Handy–Bessis bounds for the potential −0.5/r + 0.25r³ (two dimensions, ℓ = 1)

A particle in two dimensions has H = p² + V(r), with V = −0.5/r + 0.25r³ and ħ = 2m = 1. Its angular momentum is ℓ = 1. Bound the lowest level of this sector, E₀.

Bounds, including derived ones, are rounded outwards (lower ones down, upper ones up). Widths and widening factors come from the printed numbers.

The reduced radial function u obeys −u″ + Uu = Eu, with U = 0.75r⁻² − 0.5r⁻¹ + 0.25r³, and vanishes at the origin like r^(3/2). The lowest state has no node, so μₜ = ∫rᵗ Gu dr, with G = r^(3/2), are the moments of a positive measure. For a test function Gh, (H − E)Gh = GR with
  R = −h″ − 3r⁻¹h′ + (0.25r³ − 0.5r⁻¹ − E)h.
At E = E₀, ∫GRu dr = 0. Taking h = rᵗ gives
  0.25μₜ₊₃ − Eμₜ − 0.5μₜ₋₁ − t(t + 2)μₜ₋₂ = 0
With μ₀ = 1, in terms of E, μ₁, μ₋₁ and μ₂,
  μ₃ = 4E + 2μ₋₁
  μ₄ = 2 + 4Eμ₁ + 12μ₋₁
  μ₅ = 32 + 2μ₁ + 4Eμ₂
  μ₆ = 16E² + 60μ₁ + 8Eμ₋₁ + 2μ₂

Their Hankel matrix must be positive, also when weighted by r⁻¹. For instance,
  μ₁μ₃ − μ₂² = 4Eμ₁ + 2μ₁μ₋₁ − μ₂² ≥ 0
  μ₂μ₄ − μ₃² = −16E² + 2μ₂ − 16Eμ₋₁ + 4Eμ₁μ₂ + 12μ₂μ₋₁ − 4μ₋₁² ≥ 0
Where that fails, some h has R > 0, which the integral above forbids at E₀. At E = 1.7,
  h = r³ − 30r + 67
  h′ = 3r² − 30
  h″ = 6r
  R = 0.25r⁶ − 7.5r⁴ + 15.05r³ − 0.5r² + 36r − 98.9 + 56.5r⁻¹
R is positive for r > 0, with minimum 0.80 at r ≈ 1.04. As h > 0 too, the local energy E + R/h exceeds E, and E₀ > 1.7 (Barta).
At E = 2.8,
  h = r⁵ + 300r⁴ − 2500r³ + 5800r² + 700r − 11000
  h′ = 5r⁴ + 1200r³ − 7500r² + 11600r + 700
  h″ = 20r³ + 3600r² − 15000r + 11600
  R = 0.25r⁸ + 75r⁷ − 625r⁶ + 1447.2r⁵ − 665.5r⁴ + 4065r³ − 22190r² + 32640r − 15950 + 3400r⁻¹
R is positive for r > 0, with minimum 110 at r ≈ 1.98. Here h changes sign at r ≈ 2.66. Kept only where h < 0, so that hR < 0, the test function is a trial state of energy below E, so E₀ < 2.8.
The table has the best bounds found as more moments are used, each with an exactly checked h. Diagonalization guides the search for E. The interval's width is relative to the first excitation energy in this sector, E₁ − E₀ ≈ 3.66.

moments up to | matrix size | E₀ | width | seconds
r⁴ | 3 | none | — | 0.01
r⁶ | 4 | [1.91, 346.6] | 94 | 0.08
r⁸ | 5 | [2.20, 2.64] | 0.12 | 0.06
r¹⁰ | 6 | [2.28, 2.367] | 0.024 | 0.05
r¹² | 7 | [2.3448, 2.365] | 0.0055 | 0.06
r¹⁴ | 8 | [2.3452, 2.3487] | 9.6×10⁻⁴ | 0.07
r¹⁶ | 9 | [2.34770, 2.34823] | 1.4×10⁻⁴ | 0.09
r²⁰ | 11 | [2.347869, 2.3478812] | 3.3×10⁻⁶ | 0.1
r²⁴ | 13 | [2.34787666, 2.34787710] | 1.2×10⁻⁷ | 0.2

With moments up to r¹⁰: leaving out the matrix weighted by r⁻¹ widens the interval to [2.26, 2.367], by a factor of 1.2. Any positive factor may multiply both the measure and the test function, which changes the recursion. With moments up to r¹⁰, and factors scaled to the diagonalized state's size:

factor | E₀ | width
exp(−0.6r) | [2.333, 2.41] | 0.021
exp(−1.4r) | [2.311, 2.361] | 0.014
exp(−4r) | [2.27, 2.386] | 0.032
exp(−0.2r²) | [2.3469, 2.357] | 0.0028
exp(−0.4r²) | [2.34740, 2.34831] | 2.5×10⁻⁴
exp(−r²) | [−84.4, 2.46] | 24

With the factor exp(−0.4r²),
  R = −h″ + (1.6r − 3r⁻¹)h′ + (0.25r³ − 0.64r² + 3.2 − 0.5r⁻¹ − E)h
  0.25μₜ₊₃ − 0.64μₜ₊₂ + [1.6(t + 2) − E]μₜ − 0.5μₜ₋₁ − t(t + 2)μₜ₋₂ = 0
At E = 2.345,
  h = r⁵ − 5r⁴ − 10r³ + 55.6r² − 86r + 510
  h′ = 5r⁴ − 20r³ − 30r² + 111.2r − 86
  h″ = 20r³ − 60r² − 60r + 111.2
  R = 0.25r⁸ − 1.89r⁷ + 0.7r⁶ + 29.155r⁵ − 93.859r⁴ + 93.49r³ + 24.058r² − 88.93r + 34.25 + 3r⁻¹
R is positive for r > 0, with minimum 0.11 at r ≈ 1.95. Also h > 0, so E₀ > 2.345.
At E = 2.363,
  h = r³ − 3.1r² + 4.3r − 28
  h′ = 3r² − 6.2r + 4.3
  h″ = 6r − 6.2
  R = 0.25r⁶ − 1.415r⁵ + 3.059r⁴ − 4.115r³ + 4.9053r² − 2.9709r − 0.786 + 1.1r⁻¹
R is positive for r > 0, with minimum 0.027 at r ≈ 0.983. Here h changes sign at r ≈ 3.86, so E₀ < 2.363.

moments up to | E₀ with this factor | width | seconds
r⁴ | ≤ 11.4 | — | 0.04
r⁶ | [2.14, 2.359] | 0.060 | 0.04
r⁸ | [2.3457, 2.357] | 0.0031 | 0.04
r¹⁰ | [2.34740, 2.34831] | 2.5×10⁻⁴ | 0.05
r¹² | [2.347843, 2.347907] | 1.7×10⁻⁵ | 0.06
r¹⁴ | [2.3478756, 2.347883] | 2.0×10⁻⁶ | 0.07
r¹⁶ | [2.34787667, 2.34787709] | 1.1×10⁻⁷ | 0.09

E₀ is concave in the coefficient of r³ in V, with slope ⟨r³⟩. The same method gives E₀ ≥ 2.2641741 at 0.23 and E₀ ≥ 2.42775 at 0.27. The chords to E₀ ≤ 2.34787709 at 0.25 put ⟨r³⟩ in [3.99, 4.19], and diagonalization gives 4.09.

Perturbation theory about the Coulomb potential −4.2/r, whose lowest state is r^(3/2) exp(−1.4r), multiplies that state by 1 + h₁ + h₂ + …, with
  h₁ = (203056r − 28125r² − 10500r³ − 3675r⁴)/164640
  h₂ = (2375401420789r² − 277876357500r³ − 32239764375r⁴ + 6745506600r⁵ + 24985406250r⁶ + 4862025000r⁷ + 661775625r⁸)/2656420300800
Its partial sums, of the terms as rounded, compare with the best bounds on E₀ as follows.

order | energy term | sum | (sum − nearer bound)/(E₁ − E₀)
0 and 1 | ≈ 2.860 | 2.860 | 0.14
2 | ≈ −2.590 | 0.270 | −0.57
3 | ≈ 38.204 | 38.474 | 9.9
4 | ≈ −1206.348 | −1167.874 | −320

Let E* be the lowest level for ℓ = 2. With test functions r^(5/2) exp(−0.4r²) h,
  R = −h″ + (1.6r − 5r⁻¹)h′ + (0.25r³ − 0.64r² + 4.8 − 0.5r⁻¹ − E)h
  0.25μₜ₊₃ − 0.64μₜ₊₂ + [1.6(t + 3) − E]μₜ − 0.5μₜ₋₁ − t(t + 4)μₜ₋₂ = 0
  μ₃ = −19.2 + 4E + 2μ₋₁ + 2.56μ₂
  μ₄ = (−29470 + 6400E − 16000μ₁ + 2500Eμ₁ + 15700μ₋₁ + 4096μ₂)/625
  μ₅ = (−1136080 + 409600E − 992750μ₁ + 160000Eμ₁ + 1004800μ₋₁ − 237856μ₂ + 62500Eμ₂)/15625
At E = 4.0804,
  h = r⁵ − 5r⁴ − 6r³ + 33r² − 51.9r + 462.2
  h′ = 5r⁴ − 20r³ − 18r² + 66r − 51.9
  h″ = 20r³ − 60r² − 36r + 66
  R = 0.25r⁸ − 1.89r⁷ + 1.7r⁶ + 20.8096r⁵ − 70.193r⁴ + 73.1484r³ − 3.4612r² − 10.88724r − 37.45088 + 28.4r⁻¹
R is positive for r > 0, with minimum 0.014 at r ≈ 1.98. Also h > 0, so E* > 4.0804.
At E = 4.12,
  h = r³ − 2r − 57
  h′ = 3r² − 2
  h″ = 6r
  R = 0.25r⁶ − 0.64r⁵ − 0.5r⁴ − 7.49r³ + 35.98r² − 25.56r − 37.76 + 38.5r⁻¹
R is positive for r > 0, with minimum 0.37 at r ≈ 1.32. Here h changes sign at r ≈ 4.02, so E* < 4.12.
Moments up to r¹⁶ put E* in [4.08206992, 4.08207048], and E* − E₀ in [1.73419283, 1.73419381].